Consistent marginals for the spin-3/2 Heisenberg chain with off-diagonal exchange and a three-spin term

Each site n ∈ ℤ has a spin Sₙ of length 3/2 (ħ = 1), and

H = Σₙ [Sₙ·Sₙ₊₁ + SᶻₙSˣₙ₊₁ + SˣₙSᶻₙ₊₁ + 0.25 (SˣₙSᶻₙ₊₁Sˣₙ₊₂ + SʸₙSᶻₙ₊₁Sʸₙ₊₂)].

Bound the ground-state energy per site, e, by requiring a cluster's density matrix to look translation invariant.

Gaps and percentages come from the printed, rounded numbers, unless stated otherwise.

On S₁S₂S₃, sharing each term equally among its copies gives

K = (1/2) (S₁·S₂ + S₂·S₃ + Sᶻ₁Sˣ₂ + Sˣ₁Sᶻ₂ + Sᶻ₂Sˣ₃ + Sˣ₂Sᶻ₃) + (1/4) (Sˣ₁Sᶻ₂Sˣ₃ + Sʸ₁Sᶻ₂Sʸ₃),

whose translates add up to H. The lowest of the 64 levels of K is −4.9122. So e ≥ −4.913 (bounds are verified and rounded outwards). Averaged over translations, the true state has the same reduced density matrix (marginal) on S₁S₂ and S₂S₃, and minimizing ⟨K⟩ under that condition raises the bound to −4.623. To see what matters, each row below requires one more operator to have the same mean on all its copies in the cluster. Each was picked for its gain and simplicity, from up to 13 tried at that step. Any last rows that gained almost nothing are left out.

operator | copies' means in the previous optimal density matrix | e ≥ | part of the full gain so far | lost if only this row is dropped (from unrounded values)
Sˣₙ | 1.19, −0.96, 1.19 | −4.646 | 92% | 3%
(Sᶻₙ)² | 1.430, 1.486, 1.430 | −4.644 | 93% | under 0.1%
Sˣₙ(Sˣₙ₊₁)² | −0.040, 0.017 | −4.643 | 93% | 0.6%
Sᶻₙ(Sᶻₙ₊₁)² | −0.06, 0.09 | −4.641 | 94% | 1%
Sᶻₙ(Sˣₙ₊₁)² | −0.289, −0.339 | −4.639 | 94% | 0.6%

The multipliers of these conditions add terms that cancel between translates. Rounded, they give the certificate

K′ = 0.5 S₁·S₂ + 0.5 S₂·S₃ + 0.5 (Sᶻ₁Sˣ₂ + Sˣ₁Sᶻ₂) + 0.5 (Sᶻ₂Sˣ₃ + Sˣ₂Sᶻ₃) + 0.25 (Sˣ₁Sᶻ₂Sˣ₃ + Sʸ₁Sᶻ₂Sʸ₃) + 0.205 Sˣ₁ − 0.215 Sˣ₂ + 0.01 Sˣ₃ − 0.01 (Sᶻ₁)² + 0.01 (Sᶻ₂)² − 0.075 Sˣ₁(Sˣ₂)² + 0.075 Sˣ₂(Sˣ₃)² − 0.045 Sᶻ₁(Sᶻ₂)² + 0.045 Sᶻ₂(Sᶻ₃)² + 0.07 Sᶻ₁(Sˣ₂)² − 0.07 Sᶻ₂(Sˣ₃)².

The lowest of the 64 levels of K′ is −4.6416. So e ≥ −4.642. The last row's −4.639 uses the multipliers before rounding, and the full −4.623 uses all the conditions, in separate certificates.

Matrix-product states of bond dimension χ give e ≤ −4.6043 (χ = 2) and −4.6048 (χ = 4 to 32). The best product state found has −4.5440, so the correlation energy is about 0.0608. The table's three lower bounds impose no condition, equal means for the terms of H, and equal marginals. The gap from the third to −4.6048 is given relative to the correlation energy.

cluster | states | no condition | terms of H | marginals | gap | time
S₁S₂S₃ | 64 | −4.913 | −4.913 | −4.623 | 30% | 0.4 s
S₁…S₄ | 256 | −4.627 | −4.620 | −4.6086 | 6.3% | 3 s

Hence −4.6086 ≤ e ≤ −4.6048. The lower bound comes from the marginals on S₁…S₄, by a separate certificate that is not printed. On S₁…S₄, operators outside H close 75% of the gap left at −4.620.

uncertified mean | optimum on 3 spins | on 4 | trial state
Sₙ·Sₙ₊₁ | −2.463 | −2.420 | −2.412
SᶻₙSˣₙ₊₁ + SˣₙSᶻₙ₊₁ | −2.060 | −2.095 | −2.103
SˣₙSᶻₙ₊₁Sˣₙ₊₂ + SʸₙSᶻₙ₊₁Sʸₙ₊₂ | −0.397 | −0.375 | −0.359
Sˣₙ | 0.105 | 0.102 | 0.101
(Sᶻₙ)² | 1.464 | 1.473 | 1.476
Sˣₙ(Sˣₙ₊₁)² | −0.005 | −0.008 | −0.008
Sᶻₙ(Sᶻₙ₊₁)² | 0.013 | 0.008 | 0.007
Sᶻₙ(Sˣₙ₊₁)² | −0.314 | −0.310 | −0.308

The optimum has entropy under 0.01 bits on S₁S₂S₃ but 1.15 on S₁S₂, a drop that no translation-invariant state can have. On S₁…S₄ the drop is 1.1 bits.

With coefficient g on O = SˣₙSᶻₙ₊₁Sˣₙ₊₂ + SʸₙSᶻₙ₊₁Sʸₙ₊₂, equal marginals within S₁S₂S₃ and freshly optimized trial states with χ ≤ 16 give:

g | e ≥ | e ≤ | product state | gap | ⟨O⟩ at the optimum | in the trial state
0.125 | −4.585 | −4.570 | −4.511 | 25% | −0.212 | −0.182
0.25 | −4.623 | −4.6048 | −4.5440 | 30% | −0.397 | −0.359
0.375 | −4.683 | −4.660 | −4.598 | 37% | −0.567 | −0.526
0.5 | −4.767 | −4.735 | −4.670 | 49% | −0.774 | −0.680
0.75 | −4.997 | −4.939 | −4.864 | 77% | −1.049 | −0.938